Stark shift of 2-methoxyfuran at 80 kV/cm

Treat 2-methoxyfuran (SMILES COc1ccco1), with the dihedral O–C–O–C near 0°, as a rigid rotor with principal axes a, b and c, ignoring nuclear spin and any torsion or inversion (whose tunnelling can average away a component of a real dipole). Its calculated dipole (B3LYP/def2-SVPD) is 0.59 D along the a axis and 0.82 D along the b axis. With no angular momentum about the field, a state is a function of the field's direction n = (x, y, z) in the frame (a, b, c). In GHz, with its rounded rotational constants, a coupling of 0.5034 per D·kV/cm and L = −i n×∇ on the unit sphere,

H = 7.53 L_x² + 2.16 L_y² + 1.7 L_z² − 23.8x − 33y.

Bound its lowest eigenvalue E, and how well 80 kV/cm orients the dipole. All claims are about this model, not about experiment.

Bounds, including derived ones and any figure marked "at least", are rounded outwards (lower ones down, upper ones up), and the field term's minimum is rounded down. Gaps and percentages come from the printed bounds.

The field term alone gives E ≥ −40.6871. To use the kinetic energy, take Barta's bound E ≥ min Hψ/ψ with ψ = exp(k·n). The linear part of this local energy is (3.86k_x − 23.8)x + (9.23k_y − 33)y, when k_z = 0, and the rest is −7.53(n×k)_x² − 2.16(n×k)_y² − 1.7(n×k)_z². Cancelling the linear part, with k ≈ (6.17, 3.58, 0), proves E ≥ −179, worse than before. The better choice k = (1.3, 1.3, 0) has

Hψ/ψ ≈ −18.782x − 21.001y − 2.873x² + 5.746xy − 2.873y² − 16.376z².

Add 16.38(x² + y² + z² − 1), which is zero, and complete the squares:

13.51(x + 0.2127y − 0.6953)² + 12.9(y − 0.6594)² + 0.0039z² − 28.516.

Done in exact fractions, this gives E ≥ −28.52.

From above, k = (1.8, 1.8, 0) has |⟨n⟩| = coth 2|k| − 1/(2|k|) = 0.803657, with |k| = 2.54558, and energy (0.803657/2.54558)(1.93·1.8² + 4.615·1.8² − 23.8·1.8 − 33·1.8). Hence E ≤ −25.58.

For a convergent ladder, keep the spherical harmonics up to J, and within the rest replace the field term by its minimum, about −40.6871. That lowers H and leaves only shell J + 1 coupled; higher shells lie above 1.7(J + 2)(J + 3) − 40.6871. At J = 0 the coupled levels solve E = −23.8²/[3(−36.83 − E)] − 33²/[3(−31.46 − E)], the rest of shell 1 lies at −31.00, and the bound is the least of all these.

J | lower | Ritz (upper) | gap/|E| | time
0 | −46 | 0 | 178% | 5 ms
1 | −38 | −20 | 70% | 5 ms
2 | −28.8 | −24.8 | 15% | 6 ms
3 | −26.00 | −25.72 | 1.1% | 7 ms
4 | −25.834 | −25.821 | 0.050% | 7 ms
5 | −25.82823 | −25.82779 | 0.0017% | 8 ms
6 | −25.828071 | −25.828060 | 4.3×10⁻⁵% | 10 ms
7 | −25.828068 | −25.828067 | 3.9×10⁻⁶% | 10 ms

So the exponentials miss E by 10% from below and 0.96% from above, and the ladder passes them at J = 3 and J = 3. Second-order perturbation theory, −(23.8²/3.86 + 33²/9.23)/3 = −88.2, is too low by at least 62. Harmonic libration about the field, with quanta 11.76 and 21.52, gives half their sum less 40.6871, or −24.05, too high by at least 1.7. Taken alone, the dipole along a gives [−15.213, −15.212] and the dipole along b gives [−18.320, −18.319]; their sum is too low by at least 7.7.

E is concave in the field, and its slope against the relative field is −√(23.8² + 33²)⟨cos⟩, for the angle between dipole and field. At 79.2 and 80.8 kV/cm it is at least −25.50553 and −26.15104, against at most −25.82806 midway. So (−25.50553 + 25.82806)/0.01 ≤ √(23.8² + 33²)⟨cos⟩ ≤ (−25.82806 + 26.15104)/0.01, and for 2-methoxyfuran ⟨cos⟩ lies in [0.7927, 0.7939]. The last Ritz state has ⟨n⟩ = (0.558, 0.576, 0), uncertified, for a dipole along (0.585, 0.811, 0). The next eigenvalue of this H, 3.86 above E without a field, lies in [−13.63087, −13.63085] by the last row's matrices, which is 12.1971 to 12.1973 above it.

Gaps and ratios use the printed bounds unless stated. Intermediate decimals and uncertified values are each rounded from full precision, but the libration estimate uses the printed ones. The comparisons with E use the table's best bounds, which are tighter than the worked exponentials'.